Forces and potentials from energy bounds for ¹Σg⁺, ³Σu⁺ and ¹Σu⁺ in two electrons on six charges 1/2 (line, R = 3 bohr)

Two electrons move in the continuum around fixed point charges: X(1), X(2), X(3), X(4), X(5) and X(6) lie on a line in that order, with spacing R, where R = 3. In atomic units Ĥ = h₁ + h₂ + 1/r₁₂, with h = −∇²/2 − (1/2)/r_X(1) − (1/2)/r_X(2) − (1/2)/r_X(3) − (1/2)/r_X(4) − (1/2)/r_X(5) − (1/2)/r_X(6). Energies omit the Coulomb energy among the centres, 5·(1/4)/3 + 4·(1/4)/6 + 3·(1/4)/9 + 2·(1/4)/12 + (1/4)/15 = 0.725. The point group is D∞h, of whose rotations about the z axis only multiples of 45° are used to sort the states. In each of the sectors ¹Σg⁺ (totally symmetric), ³Σu⁺ (transforming like z) and ¹Σu⁺, the levels are E₀ ≤ E₁ ≤ …, with each multiplet counted once. What does an enclosure of E₀ prove about the exact state?

Bounds are rounded outwards (lower ones and ρ down, upper ones up), and the factor 2λ + 2c − s is rounded up. Relative widths come from the printed numbers.

Certified lower bounds on the levels of h include −0.6982 (1σg), −0.6281 (1σu), −0.5487 (2σg) and −0.4604 (2σu). Their sums bound the levels of Ĥ, as the repulsion is positive. Bazley's projection, 1/r₁₂ ≥ (Q r₁₂ Q)⁻¹ with Q spanned by the pairs of 28 orbitals, restores part of it:

sector | some low configurations without repulsion | Bazley's E₀ ≥ | Bazley's E₁ ≥
¹Σg⁺ | (1σg)² −1.3964, (1σu)² −1.2562, 1σg 2σg −1.2469 | −1.1773 | −1.0587
³Σu⁺ | 1σg 1σu −1.3263, 1σu 2σg −1.1768, 1σg 2σu −1.1586 | −1.1712 | −1.0306
¹Σu⁺ | 1σg 1σu −1.3263, 1σu 2σg −1.1768, 1σg 2σu −1.1586 | −1.0924 | −0.9703

A normalized ψ of K correlated Gaussians has λ = ⟨Ĥ⟩ and r = (Ĥ − λ)ψ. Even with half its kinetic energy, h is certified to stay above −0.95. So with T the electrons' kinetic energy and any s > 0, Ĥ + c ≥ (T + s)/2 for c = 1.9 + s/2. Given ρ ≤ E₁ and μ ≥ ⟨r|(Ĥ + c)⁻¹|r⟩, the weighted Temple inequality bounds λ − E₀ by ε = μ(ρ + c)/(ρ − λ). Where Bazley's bound on E₀ is closer, ε is the distance to that. The part χ of ψ orthogonal to the exact state lies above ρ and has ⟨χ|Ĥ − E₀|χ⟩ ≤ ε, so ‖χ‖² ≤ b = ε/(ρ − λ) and ⟨χ|T|χ⟩ ≤ τ = 2ε + (2λ + 2c − s)b. By hydrogen's inequality ⟨χ|1/r|χ⟩ ≤ ‖χ‖‖∇χ‖, its 1/r₁₂ is at most √(bτ), and its Σ1/r over both electrons twice that. For an operator A ≥ 0, √⟨A⟩ obeys the triangle inequality, so the exact mean lies between the two values (√⟨ψ|A|ψ⟩ ± √⟨χ|A|χ⟩)², once the larger is divided by 1 − b. Each step is rounded outwards, with μ covering the rounding of λ, and each ± has one more unit in its last digit for the rounding of the root before it.

¹Σg⁺ has ρ = −1.059, s = 0.5 and c = 2.15. Some smaller bases give:

K | λ | μ | ε | b | τ | √(T in ψ) ± √τ | exact T
32 | −1.17532 | 0.000941 | 0.00198 | 0.0171 | 0.0288 | 0.613 ± 0.171 | [0.19, 0.63]
64 | −1.17565 | 0.000157 | 0.00147 | 0.0127 | 0.0214 | 0.613 ± 0.148 | [0.21, 0.59]
128 | −1.175712 | 1.80×10⁻⁵ | 0.000169 | 0.00145 | 0.00245 | 0.6135 ± 0.0496 | [0.31, 0.45]

At K = 256 (120 s), λ = −1.1757182 and μ = 1.62×10⁻⁶. Rounding up, ε = 0.0000152, b = 0.0000152/0.1167182 = 0.000131, τ = 2·0.0000152 + 1.45·0.000131 = 0.000221 and √(bτ) = 0.000171.

A | mean in ψ | its root ± √(bound in χ) | exact mean | relative width
T | 0.37635 | 0.6135 ± 0.0150 | [0.358, 0.396] | 10%
1/r₁₂ | 0.15007 | 0.3874 ± 0.0132 | [0.140, 0.161] | 14%
Σ1/r_X(1) | 0.38949 | 0.6241 ± 0.0186 | [0.366, 0.414] | 12%
Σ1/r_X(2) | 0.65249 | 0.8078 ± 0.0186 | [0.622, 0.684] | 9.5%
Σ1/r_X(3) | 0.66015 | 0.8125 ± 0.0186 | [0.630, 0.691] | 9.2%

³Σu⁺ has ρ = −1.031, s = 0.5 and c = 2.15. Some smaller bases give:

K | λ | μ | ε | b | τ | √(T in ψ) ± √τ | exact T
32 | −1.16975 | 0.000778 | 0.00145 | 0.0105 | 0.0184 | 0.628 ± 0.137 | [0.24, 0.60]
64 | −1.170036 | 0.000116 | 0.000934 | 0.00672 | 0.0117 | 0.628 ± 0.110 | [0.26, 0.55]
128 | −1.170074 | 1.28×10⁻⁵ | 0.000103 | 0.000741 | 0.00129 | 0.6281 ± 0.0361 | [0.350, 0.442]

At K = 256 (120 s), λ = −1.17007902 and μ = 1.19×10⁻⁶. Rounding up, ε = 0.00000958, b = 0.00000958/0.13907902 = 6.89×10⁻⁵, τ = 2·0.00000958 + 1.46·6.89×10⁻⁵ = 0.000120 and √(bτ) = 9.10×10⁻⁵.

A | mean in ψ | its root ± √(bound in χ) | exact mean | relative width
T | 0.39451 | 0.6281 ± 0.0111 | [0.380, 0.409] | 7.4%
1/r₁₂ | 0.136353 | 0.36926 ± 0.00955 | [0.129, 0.144] | 11%
Σ1/r_X(1) | 0.40319 | 0.6350 ± 0.0136 | [0.386, 0.421] | 8.7%
Σ1/r_X(2) | 0.66607 | 0.8161 ± 0.0136 | [0.644, 0.689] | 6.8%
Σ1/r_X(3) | 0.63168 | 0.7948 ± 0.0136 | [0.610, 0.654] | 7.0%

¹Σu⁺ has ρ = −0.971, s = 0.5 and c = 2.15. Some smaller bases give:

K | λ | μ | ε | b | τ | √(T in ψ) ± √τ | exact T
32 | −1.0897 | 0.00134 | 0.0027 | 0.0228 | 0.0426 | 0.640 ± 0.208 | [0.18, 0.74]
64 | −1.09027 | 0.000228 | 0.00213 | 0.0179 | 0.0333 | 0.640 ± 0.184 | [0.20, 0.70]
128 | −1.090359 | 2.67×10⁻⁵ | 0.000264 | 0.00222 | 0.00413 | 0.6403 ± 0.0644 | [0.33, 0.50]

At K = 256 (120 s), λ = −1.0903682 and μ = 2.64×10⁻⁶. Rounding up, ε = 0.0000261, b = 0.0000261/0.1193682 = 0.000219, τ = 2·0.0000261 + 1.62·0.000219 = 0.000407 and √(bτ) = 0.000299.

A | mean in ψ | its root ± √(bound in χ) | exact mean | relative width
T | 0.41000 | 0.6403 ± 0.0203 | [0.384, 0.437] | 13%
1/r₁₂ | 0.16364 | 0.4045 ± 0.0174 | [0.149, 0.179] | 18%
Σ1/r_X(1) | 0.42454 | 0.6516 ± 0.0246 | [0.393, 0.458] | 15%
Σ1/r_X(2) | 0.55218 | 0.7431 ± 0.0246 | [0.516, 0.590] | 13%
Σ1/r_X(3) | 0.68728 | 0.8290 ± 0.0246 | [0.647, 0.729] | 12%

The total energy E is E₀ ∈ [λ − ε, λ] plus the centres' own 0.725. The virial theorem gives the force on a uniform stretch, −R dE/dR = E + ⟨T⟩:

state | E | E + ⟨T⟩ | dE/dR | the frame tends to
¹Σg⁺ | [−0.4508, −0.4507] | [−0.0928, −0.0547] | [0.018, 0.031] | shrink
³Σu⁺ | [−0.4451, −0.4450] | [−0.0651, −0.0360] | [0.0120, 0.0217] | shrink
¹Σu⁺ | [−0.3654, −0.3653] | [0.0186, 0.0717] | [−0.024, −0.006] | expand

The exact means are ordered (with chains of overlapping ones in braces) as follows.
T: {¹Σg⁺, ³Σu⁺, ¹Σu⁺}
1/r₁₂: {³Σu⁺, ¹Σg⁺, ¹Σu⁺}, where ³Σu⁺ lies below ¹Σu⁺
Σ1/r_X(1): {¹Σg⁺, ³Σu⁺, ¹Σu⁺}
Σ1/r_X(2): ¹Σu⁺ < {¹Σg⁺, ³Σu⁺}
Σ1/r_X(3): {³Σu⁺, ¹Σg⁺, ¹Σu⁺}